Sums of squares for a spin-½ chain with YXY, ZZ and Z terms

Each site n ∈ ℤ has a spin ½, with Pauli matrices Xₙ, Yₙ, Zₙ, and

H = Σₙ [YₙXₙ₊₁Yₙ₊₂ − 1.5 ZₙZₙ₊₁ + 2 Zₙ].

Bound the ground-state energy per site, e, by writing H as a constant plus squares.

Bounds are rounded outwards (lower ones down, upper ones up), but values after ≈ are rounded to the nearest. Gaps come from the printed numbers.

Term by term, e ≥ −4.5. Anticommuting terms do better: (Y₁X₂Y₃ + 2Z₁)² = 5, which leaves −1.5Z₁Z₂, so e ≥ −√5 − 1.5 ≥ −3.737.

A square A†A has a nonnegative mean, and a Pauli string's lies in [−1, 1]. Write ≃ for equality once summed over translates.
A = 9 + 6Z₂ − 3Z₁Z₂ + 2Y₂X₃Y₄ has A†A = 130 − 36Z₁ + 108Z₂ − 54Z₁Z₂ + 36Y₂X₃Y₄ ≃ 130 + 72Z₁ − 54Z₁Z₂ + 36Y₁X₂Y₃.
The summand of H is then ≃ (1/36) A†A − 65/18, so e ≥ −65/18 ≈ −3.6111.

A better choice:
B = 9Y₄ + 11Y₂X₃ + 7Z₂Y₄ − 10iZ₁X₂X₃ has B†B = 351 + 126Z₂ − 220Z₁Z₂ + 198Y₂X₃Y₄ + 140Z₁Y₂X₃Y₄ ≃ 351 + 126Z₁ − 220Z₁Z₂ + 198Y₁X₂Y₃ + 140Z₁Y₂X₃Y₄.
C = 6 − 4Z₁ + 5Z₂ − 5Z₁Z₂ + Y₂X₃Y₄ has C†C = 103 − 98Z₁ + 100Z₂ − 100Z₁Z₂ + 12Y₂X₃Y₄ − 8Z₁Y₂X₃Y₄ ≃ 103 + 2Z₁ − 100Z₁Z₂ + 12Y₁X₂Y₃ − 8Z₁Y₂X₃Y₄.
D = 6 + 3Z₂ + 3Z₃ + 2Y₁X₂Y₃ − Y₁Y₂X₃ + Y₂Y₃X₄ has D†D = 60 + 36Z₂ + 36Z₃ + 14Z₂Z₃ + 24Y₁X₂Y₃ − 12Y₁Y₂X₃ + 12Y₂Y₃X₄ ≃ 60 + 72Z₁ + 14Z₁Z₂ + 24Y₁X₂Y₃.
The summand of H is then ≃ 0.00094 B†B + 0.0165 C†C + 0.0256 D†D − 3.56544 + 0.00536 Z₁ − 0.0016 Z₁Z₂ + 0.00148 Y₁X₂Y₃ + 0.0004 Z₁Y₂X₃Y₄, so e ≥ −3.56544 − 0.00536 − 0.0016 − 0.00148 − 0.0004 = −3.57428.

Matrix-product states of bond dimension χ give e ≤ −3.527 (χ = 2), −3.555816 (χ = 4) and −3.555829 (χ = 8 to 32). From its unrounded means, the best has ⟨B†B⟩ = 3.2, ⟨C†C⟩ = 0.080 and ⟨D†D⟩ = 0.478. With their weights these contribute 0.0030 + 0.0013 + 0.0122 = 0.0165 to its excess of about 0.0185 over −3.57428, and the leftover strings the rest. The best product state found has −3.500000, which puts the correlation energy at about 0.055829. Gaps to −3.555829 below are fractions of that.

A semidefinite program finds the best squares built from all strings, of limited length, in a window of sites, with leftover terms of H bounded by their size:

most factors | most sites spanned | window | strings | e ≥ | gap | time
1 | 1 | 4 | 13 | −4.5 | 17× | 0.01 s
1 | 1 | 12 | 37 | −4.5 | 17× | 0.01 s
2 | 2 | 4 | 40 | −3.569 | 24% | 0.02 s
2 | 2 | 10 | 112 | −3.5577 | 3.4% | 0.05 s
2 | 3 | 6 | 100 | −3.5576 | 3.2% | 0.04 s
3 | 3 | 4 | 112 | −3.5626 | 12% | 0.03 s
3 | 3 | 6 | 208 | −3.5575 | 3.0% | 0.1 s
2 | 3 | 10 | 184 | −3.55634 | 0.92% | 0.1 s
3 | 3 | 8 | 304 | −3.555883 | 0.097% | 0.6 s
3 | 3 | 12 | 496 | −3.555844 | 0.027% | 4 s
3 | 4 | 6 | 397 | −3.5575 | 3.0% | 0.5 s
4 | 4 | 6 | 640 | −3.5575 | 3.0% | 2 s

So −3.555844 ≤ e ≤ −3.555829. The lower bound comes from the row (3, 3, 12), by a separate certificate that is not printed. The row (2, 3, 10) falls from −3.55634 to −3.5579 when the squares may not use Xₙ anywhere, −3.5579 without Yₙ, −3.55681 without YₙYₙ₊₁, −3.55666 without XₙYₙ₊₁, −3.55646 without YₙZₙ₊₁, −3.55646 without ZₙYₙ₊₁, −3.55645 without ZₙXₙ₊₁ and −3.55645 without XₙZₙ₊₁. Other strings, which it uses no more than these, were not tested.

uncertified mean | best row's optimum | trial state
YₙXₙ₊₁Yₙ₊₂ | −0.112 | −0.112
ZₙZₙ₊₁ | 0.987 | 0.987
Zₙ | −0.981 | −0.981
ZₙYₙ₊₁Xₙ₊₂Yₙ₊₃ | 0.109 | 0.109